24 bosons on Haldane's sphere at 2l = 9 with V₀ repulsion

N = 24 bosons share the 10 orbitals of one Landau level on a sphere, a finite shell with l = 9/2. That is one flux quantum below the value 2l = (1/2) N − 2 of the Read–Rezayi ν = 2 state. With n_m the number of pairs of angular momentum 2l − m (m even), and Haldane's pseudopotentials V_m as coefficients,
H = n₀.
Bound the ground-state energy E.

Bounds are rounded outwards (lower ones down, upper ones up), and the certificate's constant down. Gaps come from the printed numbers.

The 5 numbers n_m ≥ 0 sum to 276. Spread evenly over the pair states they give 95.35, the mean energy of all 3.9×10⁷ states. The occupations 3 0 0 12 0 0 0 0 9 0 of the L_z orbitals give E ≤ 59.70. An unrestricted condensate (50 ms) gives E ≤ 62.61. The best vector in 610,358 occupation states (48 s) gives E ≤ 51.12. Gaps to the best upper bound are given as shares of the 44.23 gained below that mean.

Minimizing ⟨H⟩ over mean n_m, under conditions that every state obeys, bounds E from below. The rank-k density multipole has the square G_k = 24 + 2 Σ R_k(m) n_m ≥ 0, where the 6j symbol in R_k(m) = 10(−1)^m{9/2 9/2 9−m; 9/2 9/2 k} makes it a polynomial in x = (9 − m)(10 − m)/49.5 − 1: R₁ = x, R₂ = (99 x² + 2 x − 33)/64.
The G_k with k ≤ 1 leave the bound at the trivial 0.
With G₁ and G₂ alone, the minimum 32.56 has n₀ ≈ 32.567, n₂ ≈ 178.71 and n₈ = 712/11, where R₂ ≈ 0.545, −0.485, 0.879 and G₁ = G₂ = 0. Dually, with rounded multipliers, every V_m ≥ 0.1697 + 0.6618 R₁ + 0.5294 R₂, and Σ R_k n_m ≥ −12, so E ≥ 276·0.1697 − 12·1.1912 ≥ 32.54.
With G₁, …, G₃ alone, the minimum 46.56 has n₀ ≈ 46.56, n₂ ≈ 137.30, n₄ = 60/13 and n₆ ≈ 87.52, where R₃ ≈ 0.294, −0.261, 0.451, 0.092 and G₁ = G₂ = G₃ = 0. Dually, again with rounded multipliers, every V_m ≥ 0.2241 + 0.5420 R₁ + 0.4629 R₂ + 0.2718 R₃, so E ≥ 276·0.2241 − 12·1.2767 ≥ 46.53.
Each row gives the bound, and the multipole that its minimum violates most, both from unrounded n_m.
conditions | E ≥ | gap | worst multipole | time
G_k, k ≤ 1 | 0.00 | 116% | G₂ = −207 | <1 ms
G_k, k ≤ 2 | 32.56 | 42% | G₃ = −148 | <1 ms
G_k, k ≤ 3 | 46.56 | 10% | all ≥ 0 | <1 ms

A rounded certificate for the full linear program subtracts
0.271 G₁ + 0.231 G₂ + 0.136 G₃
from H, leaving the constant −15.31200 and pair energies ≥ 0.22382. So E ≥ 276·0.22382 − 15.31200 ≥ 46.46. The best trial state's excess of 4.66 over that sits, by unrounded values, in G₃ (58%), G₂ (25%) and n₈ (15%), with the other 2% in smaller terms. The unrounded certificate, which isn't printed, proves the stronger 46.56.

In all, 46.56 ≤ E ≤ 51.12, with the lower bound from the unrounded certificate.

The mean n_m at each optimum, and the structure factor from all the unrounded n_m (uncertified):
m | x | spread evenly | linear program | best trial
0 | 0.82 | 95.35 | 46.56 | 51.11
2 | 0.13 | 75.27 | 137.30 | 120.46
4 | −0.39 | 55.20 | 4.62 | 29.99
6 | −0.76 | 35.13 | 87.52 | 67.36
8 | −0.96 | 15.05 | 0 | 7.08
G_k/24 for k = 1, …, 9, linear program: 0, 0, 0, 1.48, 9.31, 3.02, 0.48, 4.90, 3.18.
Best trial: 0.00, 0.21, 0.83, 2.16, 6.89, 3.28, 1.77, 4.29, 3.25.

Adding ⟨H⟩ ≤ 51.12 and extremizing each quantity proves that every ground state has 108.93 ≤ ⟨n₂⟩ ≤ 139.03, 32.23 ≤ ⟨G₅⟩ ≤ 229.15 and G₁ ≤ 16.9. As L(L + 1) = 24.75 G₁, its angular momentum is L ≤ 19, out of a possible 108.